A lower bound from an effective Hamiltonian: 7 electrons in 5 orbitals of H₂N···H···SH with H1 2.30 Å from N and 1.33 Å from S

The reacting complex H₂N···H···SH, with H1 2.30 Å from N and 1.33 Å from S, in a straight line. We keep 7 electrons in 5 localized ROHF/6-31G orbitals of the doublet, and freeze the other 20. Filled in the mean field: 1 = σ(H1–S), 2 = sp(N), 3 = p(S). Half filled: 4 = p(N). Empty: 5 = σ*(H1–S).
H = Σ h_pq E_pq + ½ Σ (pq|rs) (E_pq E_rs − δ_qr E_ps), where E_pq = a†_p↑ a_q↑ + a†_p↓ a_q↓. It is defined by these rounded integrals, in millihartree, with h_pq = h_qp and (pq|rs) = (qp|rs) = (rs|pq). Any others are small, and are set to zero.
h11 = −2697, h22 = −2657, h33 = −2043, h44 = −2360, h55 = −1939, h12 = −16, h13 = −4, h14 = 6, h15 = −64, h24 = 58, h25 = 31, h34 = −2, h35 = 1, h45 = −8
(11|11) = 607, (11|22) = 213, (11|33) = 392, (11|44) = 200, (11|55) = 545, (22|22) = 762, (22|33) = 152, (22|44) = 615, (22|55) = 225, (33|33) = 463, (33|44) = 145, (33|55) = 373, (44|44) = 671, (44|55) = 211, (55|55) = 536
(13|13) = 28, (15|15) = 141, (24|24) = 80, (25|25) = 6, (35|35) = 18, (45|45) = 6
(11|12) = −6, (11|14) = 17, (11|15) = 51, (11|24) = −22, (11|25) = 17, (11|45) = −16, (22|12) = 7, (22|14) = −18, (22|15) = 45, (22|25) = −48, (22|45) = 33, (33|12) = −8, (33|14) = 15, (33|15) = −69, (33|24) = −11, (33|25) = 14, (33|45) = −16, (44|12) = 6, (44|14) = −19, (44|15) = 40, (44|24) = 6, (44|25) = −35, (44|45) = 40, (55|14) = 12, (55|15) = 72, (55|24) = −24, (55|25) = 16, (55|45) = −14
(12|15) = 8, (12|24) = −4, (13|35) = −20, (14|15) = −7, (15|24) = −8, (15|45) = 4, (24|25) = 3, (25|45) = −5

The aim is a lower bound on the lowest doublet level from a small matrix. The search is for the few configurations that have to be treated exactly. The exact low levels and their states were computed first, by diagonalization. No proof relies on them, but they were used to pose the problem, and help to choose where to start, which bounds to try or keep and when to stop. A ket such as |22udu⟩ is the normalized, spin-adapted configuration with those occupations n1, n2, …, where u and d are single electrons that raise and lower the running spin by ½ (Condon–Shortley phases, creators in orbital order). Numbers are shown rounded, so 0.00 need not be exactly zero, and bounds are rounded outwards. Any number whose inputs aren't all shown comes from unrounded values, and a list of the lowest or largest may stop within a tie.

Setting up
E₁ ≤ E₂ ≤ … are the levels of H on the 40 doublet configurations of 7 electrons.
Measure energies from ⟨222u0|H|222u0⟩ = −10510. The mean field of |222u0⟩, F_pq = h_pq + Σ_r n_r [(pq|rr) − ½(pr|rq)], has F11 = −708, F22 = −590, F33 = −375, F44 = −184.5, F55 = 390, F12 = −25, F14 = 11.5 and F45 = 18, with the rest at most 5 in size.
The lowest diagonal energies:
  |222u0⟩ at 0
  ⟨2u220|H|2u220⟩ = F44 − F22 + ½(44|44) − (22|44) + ½(24|24) = −184.5 + 590 + ½·671 − 615 + ½·80 = 166 (sp(N) → p(N))
  ⟨22u20|H|22u20⟩ = F44 − F33 + ½(44|44) − (33|44) = −184.5 + 375 + ½·671 − 145 = 381 (p(S) → p(N))
  |22udu⟩ at 401, |22uud⟩ at 425, |2ud2u⟩ at 560

Round 1
Gershgorin's theorem, with positive weights w, comes from a square (w_g c_f ± w_f c_g)² in the amplitudes of each two coupled configurations. Outside a chosen model space, it puts H above the diagonal matrix G_f = H_ff − R_f/w_f, with R_f = Σ |H_fg| w_g over the others outside. If the model space has m configurations, then by min-max level m + 1 is at least the lowest row G_f.
Take |222u0⟩ as the model space. To reach a target t, start at w = 1 and keep raising each weight to the first whole number above R_f/(H_ff − t).
Take the target t = 70, the best for the fold below of ten that were tried, each raised by bisection as far as limited weights allow. Two rows fall short, needing 260/96 = 2.7 for |2u220⟩ and 569/311 = 1.8 for |22u20⟩. The weights settle at 3 for |2u220⟩ and |22u20⟩; 2 for |22udu⟩ and |22uud⟩; 1 elsewhere. For example:
  |22u20⟩: 381 − (141 to |02u22⟩ + 66·2 to |22uud⟩ + 400 to 13 others)/3 = 157
Solving numerically puts the best energy e for the fold below near −16.8. For comparison, first take e = 0.
Let i and j run over a model space, and on the span of the other configurations let H be at least a diagonal matrix with entries b_f > e. Completing the square in their amplitudes folds them into the effective Hamiltonian M_ij = H_ij − Σ_f H_if H_fj/(b_f − e) (Löwdin's partitioning). As H − e has no more negative eigenvalues than M − e, and M falls as e rises, level k is at least the lesser of e and M's k-th eigenvalue.
Fold into |222u0⟩, with b_f = G_f and e = 0. The largest terms:
  |220u2⟩: coupling 18; H_ff = 1073, b_f − e = 908
  |uu22d⟩: coupling −9.8; H_ff = 935.5, b_f − e = 619
  |ud22u⟩: coupling −5.7; H_ff = 788.5, b_f − e = 449
  |022u2⟩: coupling 141; H_ff = 1441, b_f − e = 1220
Then:
  M11 = 0 − 141²/1220 − 18²/908 − 9.8²/619 − … = −17.11
So E₁ ≥ −17.2. As e falls from 0, M rises at the rate Σ H_1f²/(b_f − e)² = 0.015 at first, so the two meet below −17/1.015 = −16, rounded up.
Fold into |222u0⟩, with b_f = G_f and e = −16.8. The largest terms:
  |220u2⟩: coupling 18; H_ff = 1073, b_f − e = 925
  |uu22d⟩: coupling −9.8; H_ff = 935.5, b_f − e = 636
  |ud22u⟩: coupling −5.7; H_ff = 788.5, b_f − e = 466
  |022u2⟩: coupling 141; H_ff = 1441, b_f − e = 1237
Then:
  M11 = 0 − 141²/1237 − 18²/925 − 9.8²/636 − … = −16.86
So E₁ ≥ −16.86.
A configuration with the coupling v to M's eigenvector costs the bound v²/(b_f − e), against a second-order estimate of v²/(H_ff − e). Moving it into the model space should save about the difference, but moving in a low configuration may instead raise every b_f.
Candidates:
  |220u2⟩: H_ff = 1073, v = 18, cost 0.35, estimate 0.30
  |2u220⟩: H_ff = 166, v = 2, cost 0.042, estimate 0.022
  |022u2⟩: H_ff = 1441, v = 141, cost 16, estimate 14
  |0u222⟩: H_ff = 1605, v = 0, cost 0, estimate 0
Moving in each one, with a new scan of the targets for each:
  |220u2⟩, with t = 70: E₁ ≥ −16.37
  |2u220⟩, with t = 130: E₁ ≥ −16.85
  |022u2⟩, with t = 70: E₁ ≥ −14.45
  |0u222⟩, with t = 120: E₁ ≥ −16.84

Round 2
Take |222u0⟩ and |022u2⟩ as the model space.
Take the target t = 70. Two rows fall short, needing 260/96 = 2.7 for |2u220⟩ and 569/311 = 1.8 for |22u20⟩. The weights settle at 3 for |2u220⟩ and |22u20⟩; 2 for |22udu⟩ and |22uud⟩; 1 elsewhere. For example:
  |22u20⟩: 381 − (141 to |02u22⟩ + 66·2 to |22uud⟩ + 400 to 13 others)/3 = 157
Fold into |222u0⟩ and |022u2⟩, with b_f = G_f and e = −14.45. The largest terms:
  |220u2⟩: couplings 18, 28; H_ff = 1073, b_f − e = 950
  |u22ud⟩: couplings 1.2, −24; H_ff = 770.5, b_f − e = 479
  |u22du⟩: couplings 0.71, −14; H_ff = 623.5, b_f − e = 319
  |ud2u2⟩: couplings 0, −27; H_ff = 1434, b_f − e = 1154
  |0222u⟩: couplings 7, −49; H_ff = 1423, b_f − e = 1273
Then:
  M11 = 0 − 18²/950 − 9.8²/644 − 5.7²/469 − … = −0.77
  M22 = 1441 − 49²/1273 − 24²/479 − 28²/950 − … = 1434.58
  M12 = 141 − 18·28/950 + 7·49/1273 − 9.8·9.8/644 + … = 140.77
M's lower triangle:
  |222u0⟩: −0.77
  |022u2⟩: 140.77, 1434.576
Its eigenvalues are −14.45 and 1448.25. So E₁ ≥ −14.45.
The eigenvector for E₁ is (1.00, −0.10). Candidates:
  |220u2⟩: H_ff = 1073, v = 15, cost 0.24, estimate 0.21
  |2u220⟩: H_ff = 166, v = 2.0, cost 0.042, estimate 0.022
  |uu22d⟩: H_ff = 935.5, v = −8.8, cost 0.12, estimate 0.082
  |ud22u⟩: H_ff = 788.5, v = −5.1, cost 0.055, estimate 0.032
  |0u222⟩: H_ff = 1605, v = −0.10, cost 0.000, estimate 0.000
Moving in each pair, with a new scan of the targets for each:
  |220u2⟩ and |2u220⟩, with t = 190: E₁ ≥ −14.41
  |220u2⟩ and |uu22d⟩, with t = 80: E₁ ≥ −14.36
  |220u2⟩ and |ud22u⟩, with t = 80: E₁ ≥ −14.37
  |220u2⟩ and |0u222⟩, with t = 120: E₁ ≥ −14.41
  |2u220⟩ and |uu22d⟩, with t = 190: E₁ ≥ −14.37
  |2u220⟩ and |ud22u⟩, with t = 190: E₁ ≥ −14.38
  |2u220⟩ and |0u222⟩, with t = 190: E₁ ≥ −14.43
  |uu22d⟩ and |ud22u⟩, with t = 130: E₁ ≥ −14.37
  |uu22d⟩ and |0u222⟩, with t = 120: E₁ ≥ −14.37
  |ud22u⟩ and |0u222⟩, with t = 120: E₁ ≥ −14.38

Round 3
Take |222u0⟩, |022u2⟩, |220u2⟩ and |uu22d⟩ as the model space.
Take the target t = 80. Two rows fall short, needing 253/86 = 2.9 for |2u220⟩ and 569/301 = 1.9 for |22u20⟩. The weights settle at 3 for |2u220⟩ and |22u20⟩; 2 for |22udu⟩ and |22uud⟩; 1 elsewhere. For example:
  |22u20⟩: 381 − (141 to |02u22⟩ + 66·2 to |22uud⟩ + 400 to 13 others)/3 = 157
Fold into |222u0⟩, |022u2⟩, |220u2⟩ and |uu22d⟩, with b_f = G_f and e = −14.36. The largest terms:
  |2202u⟩: couplings 0, 0, −56, 0; H_ff = 944, b_f − e = 622
  |u2220⟩: couplings −2, −4, 0, −51; H_ff = 659, b_f − e = 389
  |u22ud⟩: couplings 1.2, −24, −24, −3.5; H_ff = 770.5, b_f − e = 506
  |u22du⟩: couplings 0.71, −14, −14, 4.3; H_ff = 623.5, b_f − e = 337
  |ud22u⟩: couplings −5.7, −5.7, 0, 117; H_ff = 788.5, b_f − e = 586
  |0222u⟩: couplings 7, −49, 0, 0; H_ff = 1423, b_f − e = 1273
Then:
  M11 = 0 − 5.7²/586 − 2²/96 − 7²/1273 − … = −0.26
  M22 = 1441 − 49²/1273 − 24²/506 − 27²/1162 − … = 1435.69
  M33 = 1073 − 56²/622 − 24²/506 − 14²/337 − … = 1065.58
  M44 = 935.50 − 117²/586 − 51²/389 − 22²/486 − … = 902.37
  M23 = 28 − 24.5·24.5/506 − 14.1·14/337 − 5.7·5.7/575 = 26.17
M's lower triangle:
  |222u0⟩: −0.264
  |022u2⟩: 141.46, 1435.69
  |220u2⟩: 18.08, 26.17, 1065.577
  |uu22d⟩: −8.97, −9.89, 0.53, 902.37
Its eigenvalues are −14.36, 902.22, 1063.80 and 1451.70. So E₁ ≥ −14.36.

A trial state for E₁
Let ψ be the normalized lowest state in a trial space of selected configurations, with the mean μ (an upper bound), the residual r = (H − μ)ψ and the variance σ² = |r|². Select |222u0⟩, |022u2⟩, |220u2⟩ and |uu22d⟩. Then μ = −13.96 and σ² = 325. Here ψ = 1.00|222u0⟩ − 0.10|022u2⟩ − 0.01|220u2⟩ + 0.01|uu22d⟩.
The largest |r| are 12 on |0222u⟩, 6.3 on |u2202⟩ and 6.0 on |202u2⟩. Totals above each cut:
  above 10: one configuration, gain 0.095, share 42%
  above 5: three configurations, gain 0.14, share 65%
  above 3: seven configurations, gain 0.20, share 85%
  above 2: 13 configurations, gain 0.26, share 97%
Here the gains are second-order estimates, and the shares are parts of |r|². Add all above 3, and then any whose new residuals are above it, which takes the trial space from four to 12 configurations. Then μ = −14.17 and σ² = 38.5.

Result
So E₁ lies in [−14.36, −14.17], a window of 0.19. Diagonalization gives E₁ = −14.2577 and E₂ = 150 (computed).

A second case: 6 electrons in a triplet, with the same Hamiltonian

The aim is a lower bound on the lowest triplet level from a small matrix. The search is for the few configurations that have to be treated exactly. Again the exact levels and states were used to pose the problem, and help to choose where to start, which bounds to try or keep and when to stop.

Setting up
E₁ ≤ E₂ ≤ … are the levels of H on the 45 triplet configurations of 6 electrons.
Measure energies from ⟨22uu0|H|22uu0⟩ = −10135. The mean field of |22uu0⟩ has F11 = −1086, F22 = −742, F33 = −606.5, F44 = −329.5, F55 = 26, F12 = −17, F15 = 58, F25 = −12 and F45 = 34, with the rest at most 6 in size.
The lowest diagonal energies:
  |22uu0⟩ at 0
  ⟨2uu20|H|2uu20⟩ = F44 − F22 + ½(44|44) − (22|44) + ½(24|24) = −329.5 + 742 + ½·671 − 615 + ½·80 = 173 (sp(N) → p(N))
  ⟨2u2u0|H|2u2u0⟩ = F33 − F22 + ½(33|33) − (22|33) − ½(24|24) = −606.5 + 742 + ½·463 − 152 − ½·80 = 175 (sp(N) → p(S))
  |u22u0⟩ at 333, |22u0u⟩ at 474, |220uu⟩ at 497

Round 1
Take |22uu0⟩ as the model space.
Take the target t = 30, the best for the fold below of ten that were tried, each raised by bisection as far as limited weights allow. Two rows fall short, needing 388/143 = 2.7 for |2uu20⟩ and 413/145 = 2.8 for |2u2u0⟩. The weights settle at 3 for |2uu20⟩ and |2u2u0⟩; 1 elsewhere. For example:
  |2u2u0⟩: 175 − (141 to |0u2u2⟩ + 53 to |uu2ud⟩ + 223 to 14 others)/3 = 36
Solving numerically puts the best energy e for the fold below near −41. For comparison, first take e = 0.
Fold into |22uu0⟩, with b_f = G_f and e = 0. The largest terms:
  |2uu20⟩: coupling 9; H_ff = 173, b_f − e = 42
  |u2uud⟩: coupling 55; H_ff = 761, b_f − e = 287
  |u2duu⟩: coupling 62; H_ff = 676.5, b_f − e = 391
  |02uu2⟩: coupling 141; H_ff = 1469, b_f − e = 1139
Then:
  M11 = 0 − 141²/1139 − 55²/287 − 62²/391 − … = −46.1
So E₁ ≥ −46.1. As e falls from 0, M rises at the rate Σ H_1f²/(b_f − e)² = 0.16 at first, so the two meet below −46/1.16 = −39.
Fold into |22uu0⟩, with b_f = G_f and e = −41. The largest terms:
  |2uuud⟩: coupling −14; H_ff = 531, b_f − e = 142
  |u2uud⟩: coupling 55; H_ff = 761, b_f − e = 328
  |u2duu⟩: coupling 62; H_ff = 676.5, b_f − e = 432
  |02uu2⟩: coupling 141; H_ff = 1469, b_f − e = 1180
Then:
  M11 = 0 − 141²/1180 − 55²/328 − 62²/432 − … = −41.04
So E₁ ≥ −41.1.
Candidates:
  |2u2u0⟩: H_ff = 175, v = 0, cost 0, estimate 0
  |2uu20⟩: H_ff = 173, v = 9, cost 0.97, estimate 0.38
  |u2uud⟩: H_ff = 761, v = 55, cost 9.4, estimate 3.8
  |u2duu⟩: H_ff = 676.5, v = 62, cost 9.0, estimate 5.4
  |02uu2⟩: H_ff = 1469, v = 141, cost 17, estimate 13
Moving in each pair, with a new scan of the targets for each, but keeping equal weights where they do nearly as well:
  |2u2u0⟩ and |2uu20⟩, with equal weights: E₁ ≥ −39.58
  |2u2u0⟩ and |u2uud⟩, with t = 100: E₁ ≥ −29.55
  |2u2u0⟩ and |u2duu⟩, with t = 100: E₁ ≥ −32.43
  |2u2u0⟩ and |02uu2⟩, with t = 40: E₁ ≥ −31.26
  |2uu20⟩ and |u2uud⟩, with t = 110: E₁ ≥ −29.23
  |2uu20⟩ and |u2duu⟩, with t = 110: E₁ ≥ −31.59
  |2uu20⟩ and |02uu2⟩, with t = 0.8 H_ff − 140: E₁ ≥ −29.79
  |u2uud⟩ and |u2duu⟩, with t = 100: E₁ ≥ −26.70
  |u2uud⟩ and |02uu2⟩, with t = 100: E₁ ≥ −25.72
  |u2duu⟩ and |02uu2⟩, with t = 100: E₁ ≥ −25.74

Round 2
Take |22uu0⟩, |u2uud⟩ and |02uu2⟩ as the model space.
Take the target t = 100. Two rows fall short, needing 379/73 = 5.2 for |2uu20⟩ and 413/75 = 5.5 for |2u2u0⟩. The weights settle at 6 for |2uu20⟩ and |2u2u0⟩; 2 for |u22u0⟩ and |2uuud⟩; 1 elsewhere. For example:
  |2u2u0⟩: 175 − (141 to |0u2u2⟩ + 53 to |uu2ud⟩ + 255 to 14 others)/6 = 100
Fold into |22uu0⟩, |u2uud⟩ and |02uu2⟩, with b_f = G_f and e = −25.72. The largest terms:
  |2uuud⟩: couplings −14, 17, −9.2; H_ff = 531, b_f − e = 311
  |u2u20⟩: couplings −13, 73, 4; H_ff = 878, b_f − e = 549
  |u2udu⟩: couplings 20, 69, 36; H_ff = 571.5, b_f − e = 368
  |u2duu⟩: couplings 62, 100, 35; H_ff = 676.5, b_f − e = 534
  |02u2u⟩: couplings 7, −4.6, −65; H_ff = 1661, b_f − e = 1474
Then:
  M11 = 0 − 62²/534 − 20²/368 − 14²/197 − … = −12.00
  M22 = 761 − 100²/534 − 69²/368 − 73²/549 − … = 715.99
  M33 = 1469 − 36²/368 − 65²/1474 − 35²/534 − … = 1458.41
  M23 = 102.77 − 69·36/368 − 100·35/534 − 73·4/549 + … = 90.02
  M12 = 55.43 − 62·100/534 − 20·69/368 + 13·73/549 + … = 43.13
M's lower triangle:
  |22uu0⟩: −12.00
  |u2uud⟩: 43.13, 715.99
  |02uu2⟩: 133.73, 90.02, 1458.408
Its eigenvalues are −25.72, 706.21 and 1481.905. So E₁ ≥ −25.72.
The eigenvector for E₁ is (1.00, −0.05, −0.09). Candidates:
  |22u0u⟩: H_ff = 474, v = 13, cost 0.87, estimate 0.34
  |2u2u0⟩: H_ff = 175, v = 0, cost 0, estimate 0
  |2uu20⟩: H_ff = 173, v = 9.4, cost 0.68, estimate 0.44
  |2uuud⟩: H_ff = 531, v = −13.8, cost 0.61, estimate 0.34
  |u2duu⟩: H_ff = 676.5, v = 54, cost 5.5, estimate 4.2
Moving in each pair, with a new scan of the targets for each:
  |22u0u⟩ and |2u2u0⟩, with t = 100: E₁ ≥ −25.19
  |22u0u⟩ and |2uu20⟩, with t = 110: E₁ ≥ −25.04
  |22u0u⟩ and |2uuud⟩, with t = 110: E₁ ≥ −25.02
  |22u0u⟩ and |u2duu⟩, with t = 100: E₁ ≥ −23.92
  |2u2u0⟩ and |2uu20⟩, with t = 260: E₁ ≥ −25.08
  |2u2u0⟩ and |2uuud⟩, with t = 110: E₁ ≥ −25.43
  |2u2u0⟩ and |u2duu⟩, with t = 100: E₁ ≥ −24.39
  |2uu20⟩ and |2uuud⟩, with t = 110: E₁ ≥ −24.91
  |2uu20⟩ and |u2duu⟩, with t = 0.8 H_ff − 140: E₁ ≥ −24.09
  |2uuud⟩ and |u2duu⟩, with t = 110: E₁ ≥ −24.14

Round 3
Take |22uu0⟩, |u2uud⟩, |02uu2⟩, |22u0u⟩ and |u2duu⟩ as the model space.
Take the target t = 100. Two rows fall short, needing 373/73 = 5.1 for |2uu20⟩ and 413/75 = 5.5 for |2u2u0⟩. The weights settle at 6 for |2uu20⟩ and |2u2u0⟩; 2 for |u22u0⟩ and |2uuud⟩; 1 elsewhere. For example:
  |2u2u0⟩: 175 − (141 to |0u2u2⟩ + 53 to |uu2ud⟩ + 255 to 14 others)/6 = 100
Fold into |22uu0⟩, |u2uud⟩, |02uu2⟩, |22u0u⟩ and |u2duu⟩, with b_f = G_f and e = −23.92. The largest terms:
  |2uudu⟩: couplings −4.9, 0, −3.3, 24, 0; H_ff = 619, b_f − e = 212
  |20u2u⟩: couplings −3, 0, 0, 80, −2.8; H_ff = 883, b_f − e = 709
  |u2u20⟩: couplings −13, 73, 4, 0, −4.9; H_ff = 878, b_f − e = 552
  |u2udu⟩: couplings 20, 69, 36, −20, 36; H_ff = 571.5, b_f − e = 422
  |u2u02⟩: couplings 4, 18, −9, 80, 4.9; H_ff = 1160, b_f − e = 1007
  |02u2u⟩: couplings 7, −4.6, −65, 0, 13; H_ff = 1661, b_f − e = 1485
Then:
  M11 = 0 − 20²/422 − 9²/128 − 14²/312 − … = −3.58
  M22 = 761 − 69²/422 − 73²/552 − 17²/312 − … = 736.74
  M33 = 1469 − 36²/422 − 65²/1485 − 9.2²/272 − … = 1461.42
  M44 = 474 − 80²/709 − 80²/1007 − 24²/212 − … = 453.13
  M25 = 100.43 − 69·36/422 + 73·4.9/552 − 9.2·5.7/128 + … = 94.54
M's lower triangle:
  |22uu0⟩: −3.576
  |u2uud⟩: 55.64, 736.74
  |02uu2⟩: 138.54, 97.56, 1461.42
  |22u0u⟩: 15.76, 6.96, 9.80, 453.13
  |u2duu⟩: 61.45, 94.54, 33.08, −8.99, 671.40
Its eigenvalues are −23.915, 452.75, 604.39, 794.14 and 1491.76. So E₁ ≥ −23.92.

A trial state for E₁
Select |22uu0⟩, |u2uud⟩, |02uu2⟩, |22u0u⟩ and |u2duu⟩. Then μ = −20.57 and σ² = 1160. Here ψ = 0.99|22uu0⟩ − 0.09|02uu2⟩ − 0.08|u2duu⟩ − 0.05|u2uud⟩ − 0.03|22u0u⟩.
The largest |r| are 16 on |u2u20⟩, 14 on |2uuud⟩ and 12 on |02u2u⟩. Totals above each cut:
  above 10: four configurations, gain 0.91, share 61%
  above 5: 11 configurations, gain 1.8, share 95%
  above 3: 14 configurations, gain 1.9, share 99.8%
Add all above 5, and then any whose new residuals are above it, which takes the trial space from five to 17 configurations. Then μ = −22.49 and σ² = 72.9.

Result
So E₁ lies in [−23.92, −22.4], a window of 1.52. Diagonalization gives E₁ = −22.599 and E₂ = 147 (computed).